Bound states of a waveguide link with two leads

← A · ·
· B C D
E F · ↓

A to F are unit squares. Each arrow continues its row or column to infinity. With hard walls, bound the eigenvalues λₙ of −∇² below the continuum.

Bounds are rounded outwards (lower ones down, upper ones up). Gaps and binding energies come from the printed numbers.

The leads are 1 wide, so the continuum's edge is π² = 9.869604. Cutting off the leads and separating these pieces, with Neumann conditions on all sides that aren't entirely wall, can only lower any level that lies below the edge:

piece | size | hard on | levels/π²
ABF | 1×3 | bottom, top | 0 + (1/3)² = 1/9; 0 + (2/3)² = 4/9; too high: 0 + 1 = 1
C | 1×1 | bottom, top | too high: 0 + 1 = 1
D | 1×1 | right, top | (1/2)² + (1/2)² = 1/2; too high: (1/2)² + (3/2)² = 5/2
E | 1×1 | left, bottom, top | too high: (1/2)² + 1 = 5/4

With three values below 1, at most three levels lie there. Hard walls around BCD give 10/9, too high to show binding.

Cut each lead off. A hard wall at the cut raises the levels. A Robin wall with the coefficient κ = √(t − ε), where t is that lead's threshold, can only lower any level that lies below the energy ε. With ε at the edge, finite elements (Lehmann–Goerisch from below, Ritz from above) bracket the count:

lead kept, in widths | Robin levels ≥ | hard levels ≤ | count | time
0 | 6.987, 8.344, 9.484, 11.87 | 7.703, 10.76 | 1 to 3 | 0.6 s
1/2 | 7.354, 9.014, 9.642, 11.49 | 7.475, 10.03 | 1 to 3 | 0.7 s
3/2 | 7.410, 9.248, 9.709, 10.83 | 7.418, 9.428, 9.942 | 2 to 3 | 0.3 s

Putting ε at each level gives the lower bounds below, and trial tails that decay at the rate κ give the upper ones. Binding is the edge minus the upper bound.

n | κ | lower | upper | binding/edge | gap/binding
1 | 1.566 | 7.41410 | 7.41430 | 24.9% | 0.0081%
2 | 0.7395 | 9.32227 | 9.32245 | 5.54% | 0.033%
3 | 0.3137 | 9.77085 | 9.77112 | 1.0% | 0.27%

So exactly three levels lie below the edge, and the hard walls miss one. The maps give the trial probabilities in percent (uncertified), with the sign of ψ, or ± where both signs matter.

n = 1, with 3% in the leads:
 · 15  ·  ·
 · 52 13  1
 2 14  ·  ·

n = 2, with 36% in the leads:
  ·  −3   ·   ·
  ·  −1 +14 +45
 <1  −1   ·   ·

n = 3, with 49% in the leads:
  · +20   ·   ·
  ·  ±5  <1  +1
 −6 −19   ·   ·